Ground-state phase diagram of the Ising model on the AlB₂-type lattice

The infinite AlB₂-type lattice consists of the integer points (x, y, z) with z even and x − y divisible by 3 (type A), or z odd and x − y not divisible by 3 (type B), with metric R² = 2x² + 2xy + 2y² + z². Each site has a spin σ = ±1, and H = Σ J σᵢσⱼ, counting each pair once, with couplings labelled by symmetry class.

class | R² | example | pairs per site
1 | 2 | (1,0,1) to (0,1,1), B–B | 1
2 | 3 | (0,0,0) to (1,0,1), A–B | 4
3′ | 4 | (0,0,0) to (0,0,2), A–A | 1/3
4′ | 6 | (2,0,1) to (0,1,1), B–B, Δz = 0 | 2

Bound the ground-state energy per site, E₀, for all real J₁, J₂, J₃′ and J₄′.

With spatial averages C = ⟨σᵢσⱼ⟩, the energy per site is E = J₁C₁ + 4J₂C₂ + (1/3)J₃′C₃′ + 2J₄′C₄′. An inequality that holds in every state of a small cluster can be averaged over all the cluster's symmetry images. That makes it a linear constraint on these moments in any configuration, periodic or not. Below, a, b, c, … are the values on a cluster's sites, in order, and brackets give the classes of their pairs.

On the triangle a (1,0,1), b (2,0,1), c (0,1,1) [ab, ac in class 1; bc in 4′], ⟨(b+c−a)²⟩ = 3 − 4C₁ + 2C₄′ ≥ 1, as the sum is odd, so L₁ = 1 − 2C₁ + C₄′ ≥ 0.
On the triangle a (0,0,0), b (1,0,1), c (0,0,2) [ab, bc in 2; ac in 3′], (a−b+c)² ≥ 1 gives L₂ = 1 − 2C₂ + C₃′ ≥ 0.
On (2,0,1), (0,1,1), (1,2,1) [all pairs in class 4′], (a+b+c)² ≥ 1 gives L₃ = 1 + 3C₄′ ≥ 0.
On the sites of L₂, (a+b+c)² ≥ 1 gives L₄ = 1 + 2C₂ + C₃′ ≥ 0.
On (0,0,0), (1,0,1), (0,1,1) [bc in 1; ab, ac in 2], (b+c−a)² ≥ 1 gives L₅ = 1 + C₁ − 2C₂ ≥ 0.
On the sites of L₅, (a+b+c)² ≥ 1 gives L₆ = 1 + C₁ + 2C₂ ≥ 0.
On the sites of L₁, (a+b+c)² ≥ 1 gives L₇ = 1 + 2C₁ + C₄′ ≥ 0.
On a (0,0,0), b (1,−1,1), c (−1,0,1), d (0,1,1), e (0,0,2) [ab, ac, ad, be, ce, de in 2; ae in 3′; bc, bd, cd in 4′], ⟨(b+c+d−a−e)²⟩ = 5 − 12C₂ + 2C₃′ + 6C₄′ ≥ 1, so L₈ = 2 − 6C₂ + C₃′ + 3C₄′ ≥ 0.
On the sites of L₈, ⟨(a+b+c+d+e)²⟩ = 5 + 12C₂ + 2C₃′ + 6C₄′ ≥ 1, so L₉ = 2 + 6C₂ + C₃′ + 3C₄′ ≥ 0.
On a (0,0,0), b (1,0,1), c (−1,1,1), d (0,1,1), e (0,0,2) [bd, cd in 1; ab, ac, ad, be, ce, de in 2; ae in 3′; bc in 4′], ⟨(b+c+d−a−e)²⟩ = 5 + 4C₁ − 12C₂ + 2C₃′ + 2C₄′ ≥ 1, so L₁₀ = 2 + 2C₁ − 6C₂ + C₃′ + C₄′ ≥ 0.
On the sites of L₁₀, ⟨(a+b+c+d+e)²⟩ = 5 + 4C₁ + 12C₂ + 2C₃′ + 2C₄′ ≥ 1, so L₁₁ = 2 + 2C₁ + 6C₂ + C₃′ + C₄′ ≥ 0.

These, with the obvious 1 − C₃′ ≥ 0 and 1 − C₄′ ≥ 0, enclose a polytope with 11 vertices. As E is linear, its least value at a vertex bounds E₀ from below.

vertex | k with Lₖ = 0 | C₁ | C₂ | C₃′ | C₄′ | E
I | 1, 2, 5, 8, 10 | 1 | 1 | 1 | 1 | (3J₁ + 12J₂ + J₃′ + 6J₄′)/3
II | 1, 4, 6, 9, 11 | 1 | −1 | 1 | 1 | (3J₁ − 12J₂ + J₃′ + 6J₄′)/3
III | 5, 6, 7 | −1 | 0 | 1 | 1 | (J₃′ + 6J₄′ − 3J₁)/3
IV | 1, 2, 4 | 1 | 0 | −1 | 1 | (3J₁ − J₃′ + 6J₄′)/3
V | 1, 2, 3, 4, 8, 9 | 1/3 | 0 | −1 | −1/3 | (J₁ − J₃′ − 2J₄′)/3
VI | 3, 5, 7, 8, 10 | −1/3 | 1/3 | 1 | −1/3 | (4J₂ + J₃′ − J₁ − 2J₄′)/3
VII | 2, 3, 4, 7, 8, 9, 10, 11 | −1/3 | 0 | −1 | −1/3 | (−J₁ − J₃′ − 2J₄′)/3
VIII | 3, 6, 7, 9, 11 | −1/3 | −1/3 | 1 | −1/3 | (J₃′ − J₁ − 4J₂ − 2J₄′)/3
IX | 2, 4, 5, 6, 7, 10, 11 | −1 | 0 | −1 | 1 | (6J₄′ − 3J₁ − J₃′)/3
X | 1, 3, 8 | 1/3 | 1/3 | 1 | −1/3 | (J₁ + 4J₂ + J₃′ − 2J₄′)/3
XI | 1, 3, 9 | 1/3 | −1/3 | 1 | −1/3 | (J₁ − 4J₂ + J₃′ − 2J₄′)/3

Periodic structures realize these:
I: σ = +1 everywhere.
II: σ = +1 on type A and σ = −1 on type B.
III: σ = −1 only where x − y ≡ 1 mod 3 (3-site cell).
IV: σ = −1 only where z ≡ 0, 3 mod 4 (6-site cell).
V: σ = −1 only where 2x − 2y + 3z ≡ 0, 5, 7 mod 12 (6-site cell).
VI: σ = −1 only where x + y + z ≡ 0 mod 2 (6-site cell).
VII: σ = −1 only where 2x + 2y + z ≡ 0, 3 mod 4 (6-site cell).
VIII: σ = −1 only where x + y ≡ 0 mod 2 (6-site cell).
IX: σ = −1 only where 4x − 4y + 3z ≡ 0, 5, 11 mod 12 (6-site cell).
X: σ = −1 only where y ≡ 0, 1 mod 4 (12-site cell).
XI: σ = −1 only where y + 2z ≡ 0, 1 mod 4 (12-site cell).

As all 11 are realized, the bound is always exact. A realized vertex is a ground state wherever no adjacent vertex (in brackets) is lower, for example:
IX: 3J₁ + 6J₂ + J₃′ ≥ 0 (I), 3J₁ + J₃′ ≥ 6J₂ (II), J₃′ ≥ 0 (III), J₁ ≥ 0 (IV), J₁ + 2J₂ + J₃′ ≥ 4J₄′ (VI), J₁ ≥ 4J₄′ (VII), J₁ + J₃′ ≥ 2J₂ + 4J₄′ (VIII).
X: J₁ + 4J₂ + 4J₄′ ≥ 0 (I), 2J₂ + J₃′ ≤ 0 (V), J₁ ≤ 0 (VI), J₂ ≤ 0 (XI).
XI: J₁ + 4J₄′ ≥ 4J₂ (II), 2J₂ ≥ J₃′ (V), J₁ ≤ 0 (VIII), J₂ ≥ 0 (X).

The last table starts from the box in which each moment has its own range, and admits the Lₖ by cluster size. It counts the region's vertices and those that a structure realizes. The searches whose results were kept took 0.9 s.

inequalities | vertices | realized | relative volume
none | 16 | 2 | 7.20
up to 3 sites | 15 | 9 | 1.13
up to 5 sites | 11 | 11 | 1.00